Classical Heisenberg spins on the double hcp lattice, with J₁, J₁′, J₁″, J₃ and J₄

The infinite double hcp lattice has sites (0,0,0), (0,0,2) of type A and (0,1,−1), (1,0,1) of type B, repeated with periods (1,1,0), (−1,2,0) and (0,0,4), with metric R² = x² + xy + y² + 2z². Each site has a classical unit vector S in three dimensions, and H = Σ J Sᵢ·Sⱼ, counting each pair once, with couplings labelled by symmetry class.

class | R² | example | pairs per site
1 | 3 | (0,0,0) to (1,0,1), A–B | 3
1′ | 3 | (0,0,0) to (1,1,0), A–A | 3/2
1″ | 3 | (1,0,1) to (0,2,1), B–B | 3/2
3 | 8 | (0,0,0) to (0,0,2), A–A | 1/2
4 | 9 | (0,0,0) to (2,1,1), A–B | 6

Bound the ground-state energy per site, E₀, for (J₁, J₁′, J₁″, J₃, J₄) = (3, 2, 3, 3, 1), (20, 21, 21, 5, 2), (5, 1, −5, 2, 5) and (−3, 2, 3, 3, 2).

Decimal bounds are rounded outwards (lower ones down, upper ones up). Gaps come from the printed bounds.

The Luttinger–Tisza method relaxes |S| = 1 on every site to ⟨|S|²⟩ = 1 on average. The energy is then a quadratic form in Fourier modes, so E₀ ≥ min λ(k), where λ is the lowest eigenvalue of Λ = ½ Σ J e^(ik·r), summed over the separations r from one sublattice to another. Here k·r = ux + vy + wz, and the sublattices are those of (0,0,0), (0,0,2), (1,0,1) and (0,1,−1). The nonzero upper entries are
Λ₁₁ = Λ₂₂ = J₁′(cos(2u−v) + cos(u+v) + cos(u−2v))
Λ₁₂ = J₃ cos 2w
Λ₁₃ = (1/2)J₁(e^(i(u+w)) + e^(i(−v+w)) + e^(i(−u+v+w))) + (1/2)J₄(e^(i(3u−v+w)) + e^(i(2u+v+w)) + e^(i(u−3v+w)) + e^(i(−u−2v+w)) + e^(i(−2u+3v+w)) + e^(i(−3u+2v+w)))
Λ₁₄ = (1/2)J₁(e^(i(u−v−w)) + e^(i(v−w)) + e^(i(−u−w))) + (1/2)J₄(e^(i(3u−2v−w)) + e^(i(2u−3v−w)) + e^(i(u+2v−w)) + e^(i(−u+3v−w)) + e^(i(−2u−v−w)) + e^(i(−3u+v−w)))
Λ₂₃ = (1/2)J₁(e^(i(u−w)) + e^(i(−v−w)) + e^(i(−u+v−w))) + (1/2)J₄(e^(i(3u−v−w)) + e^(i(2u+v−w)) + e^(i(u−3v−w)) + e^(i(−u−2v−w)) + e^(i(−2u+3v−w)) + e^(i(−3u+2v−w)))
Λ₂₄ = (1/2)J₁(e^(i(u−v+w)) + e^(i(v+w)) + e^(i(−u+w))) + (1/2)J₄(e^(i(3u−2v+w)) + e^(i(2u−3v+w)) + e^(i(u+2v+w)) + e^(i(−u+3v+w)) + e^(i(−2u−v+w)) + e^(i(−3u+v+w)))
Λ₃₃ = Λ₄₄ = J₁″(cos(2u−v) + cos(u+v) + cos(u−2v))

Symmetric points of the zone, with some exact eigenvalues, are:
k₁ = (0°, 0°, 0°): 3J₁′ − J₃, 3J₁″, and two more
k₂ = (0°, 0°, 45°)
k₃ = (120°, 0°, 0°): (−3J₁′ − 2J₃)/2, −3J₁″/2 (×2), (2J₃ − 3J₁′)/2
k₄ = (60°, −60°, 0°): −J₁′ − J₃, −J₁″, and two more
k₅ = (120°, 0°, 45°): −3J₁″/2 (×2), −3J₁′/2 (×2)
k₆ = (120°, 60°, 45°)

For (3, 2, 3, 3, 1), in terms of each class's mean C = ⟨Sᵢ·Sⱼ⟩, the energy per site is E = 9C₁ + 3C₁′ + (9/2)C₁″ + (3/2)C₃ + 6C₄ ≥ −24. A squared sum of the spins a, b, c, … of a cluster is never negative, and averaging it over the cluster's symmetry images constrains these means. Brackets give the classes of its pairs. Elaborate squares can do better than simple ones, but are listed only where they match the best bound from λ.
On the 5-site cluster a (0,0,0), b (3,−1,1), c (1,0,1), d (2,1,1), e (0,0,2) [ac, ce in class 1; bc, bd, cd in 1″; ae in 3; ab, ad, be, de in 4], L₁ = ⟨|a + b + c + d + e|²⟩ = 5 + 4C₁ + 6C₁″ + 2C₃ + 8C₄ ≥ 0.
On the triangular bipyramid a (0,0,0), b (0,−1,1), c (1,0,1), d (−1,1,1), e (0,0,2) [ab, ac, ad, be, ce, de in 1; bc, bd, cd in 1″; ae in 3], L₂ = ⟨|a + b + c + d + e|²⟩ = 5 + 12C₁ + 6C₁″ + 2C₃ ≥ 0.
On the tetrahedron a (0,0,0), b (1,1,0), c (−1,2,0), d (0,−1,1) [ad in 1; ab, ac, bc in 1′; bd, cd in 4], L₃ = ⟨|a + b + c + 2d|²⟩ = 7 + 4C₁ + 6C₁′ + 8C₄ ≥ 0. So E + 29/4 = (1/4)L₁ + (1/2)L₂ + (1/2)L₃ ≥ 0.
In floating point, λ = −6, −3.2121, −6, −6.3852, −9/2, −6.0707 at the symmetric points. The least found is −6.3852, at k₄. A grid of N steps along each reciprocal period misses at most B(2π/N)²/8, where B sums bounds on Λ's second derivatives in those phases. With B = 1745/48, the grids N = 8, 64, 8192 (refined only where needed, in interval arithmetic) each have the least λ = −6.38516, and so prove E₀ ≥ −9.2, −6.429, −6.3852, in 3 s. The eigenvector at (120°, 60°, 0°) would need |S|² = (0.63, 0.63, 1.37, 1.37) on the sublattices.
Lyons and Kaplan fix ⟨|S|²⟩ on each type of site, so a shift of Λ’s diagonal that sums to zero costs unit spins nothing. Adding −2/7 on A and 2/7 on B lifts the least λ to −44/7, at k₃ and k₄. With B = 1745/48, the grid N = 8192 has the least λ = −44/7, and so proves E₀ ≥ −6.2858, in 3 s. The eigenvector at (−60°, 60°, 0°) would need |S|² = (0.68, 0.68, 1.32, 1.32) on the sublattices.
Coplanar spins at azimuth k·r + φ on the site at r (one φ for each sublattice), with k = (−60°, 60°, 0°), φ = (0°, −67.1°, −153.6°, 86.4°), all at polar angle 90° (as whenever none is given), have C = (−0.2778, −1/3, −1/3, 0.3891, −0.2778) and E ≤ −6.0833. So −6.2858 ≤ E₀ ≤ −6.0833. Relative to the size of the upper bound, the gaps were 295% (bonds), 19% (squares), 5.0% (Luttinger–Tisza) and 3.3% (Lyons–Kaplan).

For (20, 21, 21, 5, 2), E = 60C₁ + (63/2)C₁′ + (63/2)C₁″ + (5/2)C₃ + 12C₄ ≥ −275/2.
On the sites of L₃, ⟨|a + b + c + d|²⟩ = 4 + 2C₁ + 6C₁′ + 4C₄, so L₄ = 2 + C₁ + 3C₁′ + 2C₄ ≥ 0.
On the regular tetrahedron a (2,−1,0), b (0,0,0), c (1,1,0), d (1,0,1) [ad, bd, cd in 1; ab, ac, bc in 1′], ⟨|a + b + c + d|²⟩ = 4 + 6C₁ + 6C₁′, so L₅ = 2 + 3C₁ + 3C₁′ ≥ 0.
On the sites of L₂, ⟨|a + 2b + 2c + 2d + e|²⟩ = 14 + 24C₁ + 24C₁″ + 2C₃, so L₆ = 7 + 12C₁ + 12C₁″ + C₃ ≥ 0.
On a (0,0,0), b (1,1,0), c (−1,2,0), d (0,0,2), e (1,1,2), f (−1,2,2) [ab, ac, bc, de, df, ef in 1′; ad, be, cf in 3; ae, af, bd, bf, cd, ce in a further class 5, with R² = 11], ⟨|a + b + c − d − e − f|²⟩ = 6 + 12C₁′ − 6C₃ − 12C₅, so 1 + 2C₁′ − C₃ − 2C₅ ≥ 0. On a (0,0,0), b (1,1,0), c (0,−1,1), d (1,0,1), e (0,0,2), f (1,1,2) [ac, ad, bd, ce, de, df in 1; ab, ef in 1′; cd in 1″; ae, bf in 3; bc, cf in 4; af, be in 5], ⟨|a + b + 2c + 2d + e + f|²⟩ = 12 + 24C₁ + 4C₁′ + 8C₁″ + 4C₃ + 8C₄ + 4C₅, so 3 + 6C₁ + C₁′ + 2C₁″ + C₃ + 2C₄ + C₅ ≥ 0. Adding these two with weights 1 and 2 cancels C₅ and leaves L₇ = 7 + 12C₁ + 4C₁′ + 4C₁″ + C₃ + 4C₄ ≥ 0. So E + 85/2 = (15/4)L₄ + (21/4)L₅ + (9/4)L₆ + (9/8)L₇ + (7/8)(1 − C₃) ≥ 0.
Here λ = −6.5434, 12.0883, −73/2, −42.6299, −63/2, −37.9706 at the symmetric points. The least found is −42.6299, at k₄. That is weaker than the bound so far. The eigenvector at (60°, −60°, 0°) would need |S|² = (0.90, 0.90, 1.10, 1.10) on the sublattices.
Adding −5/2 on A and 5/2 on B lifts the least λ to −85/2, at k₄.
Collinear spins with k = (60°, −60°, 0°), φ = (0°, 0°, 120°, −120°) have C = (−1/3, −1/3, −1/3, 1, −1/3) and E = −85/2. So E₀ = −85/2. The gaps were 224% (bonds) and 0 (squares).

For (5, 1, −5, 2, 5), E = 15C₁ + (3/2)C₁′ − (15/2)C₁″ + C₃ + 30C₄ ≥ −55. Better, E + 50 = L₇ + 3(1 + C₁) + (5/2)(1 − C₁′) + (23/2)(1 − C₁″) + 26(1 + C₄) ≥ 0.
Here λ = −51.0977, −39.0681, −7/2, −12.1327, −3/2, −9.0227 at the symmetric points. The least found is −51.0977, at k₁. That is weaker than the bound so far. The eigenvector at (0°, 0°, 0°) would need |S|² = (0.78, 0.78, 1.22, 1.22) on the sublattices.
Adding −10 on A and 10 on B lifts the least λ to −50, at k₁.
Collinear spins with k = (0°, 0°, 0°), φ = (0°, 0°, 180°, 180°) have C = (−1, 1, 1, 1, −1) and E = −50. So E₀ = −50. The gaps were 10% (bonds) and 0 (squares).

For (−3, 2, 3, 3, 2), E = −9C₁ + 3C₁′ + (9/2)C₁″ + (3/2)C₃ + 12C₄ ≥ −30.
On the sites of L₁, L₈ = ⟨|a + b − c + d + e|²⟩ = 5 − 4C₁ − 2C₁″ + 2C₃ + 8C₄ ≥ 0.
On the regular tetrahedron a (0,0,0), b (0,−1,1), c (1,0,1), d (−1,1,1) [ab, ac, ad in 1; bc, bd, cd in 1″], ⟨|b + c + d − a|²⟩ = 4 − 6C₁ + 6C₁″, so L₉ = 2 − 3C₁ + 3C₁″ ≥ 0.
On (0,0,0), (−1,2,0), (2,1,1) [ab in 1′; ac, bc in 4], L₁₀ = ⟨|a + b + c|²⟩ = 3 + 2C₁′ + 4C₄ ≥ 0. So E + 49/4 = (3/4)L₈ + 2L₉ + (3/2)L₁₀ ≥ 0.
Here λ = 3, 4.9019, −6, −5, −9/2, −3.3660 at the symmetric points. The least found is −9.3401, at k = (76.6°, 0°, 0°). With B = 2659/48, the grids N = 8, 64, 8192 have the least λ = −9.0403, −9.3364, −9.34006, and so prove E₀ ≥ −13.4, −9.404, −9.3401, in 5 s. The eigenvector there would need |S|² = (0.82, 0.82, 1.18, 1.18) on the sublattices.
Adding −17/10 on A and 17/10 on B lifts the least λ to −9.1900, at k = (76.1°, 0°, 0°). With B = 2659/48, the grid N = 8192 has the least λ = −9.1900, and so proves E₀ ≥ −9.1901, in 6 s.
Coplanar spins with k = (76.1°, 0°, 0°), φ = (0°, 0°, 0°, 0°) have C = (0.49349, −0.13471, −0.13471, 1, −0.43653) and E ≤ −9.1900. So −9.1901 ≤ E₀ ≤ −9.1900. The gaps were 226% (bonds), 33% (squares), 1.6% (Luttinger–Tisza) and 0.0011% (Lyons–Kaplan, all from the grid and rounding).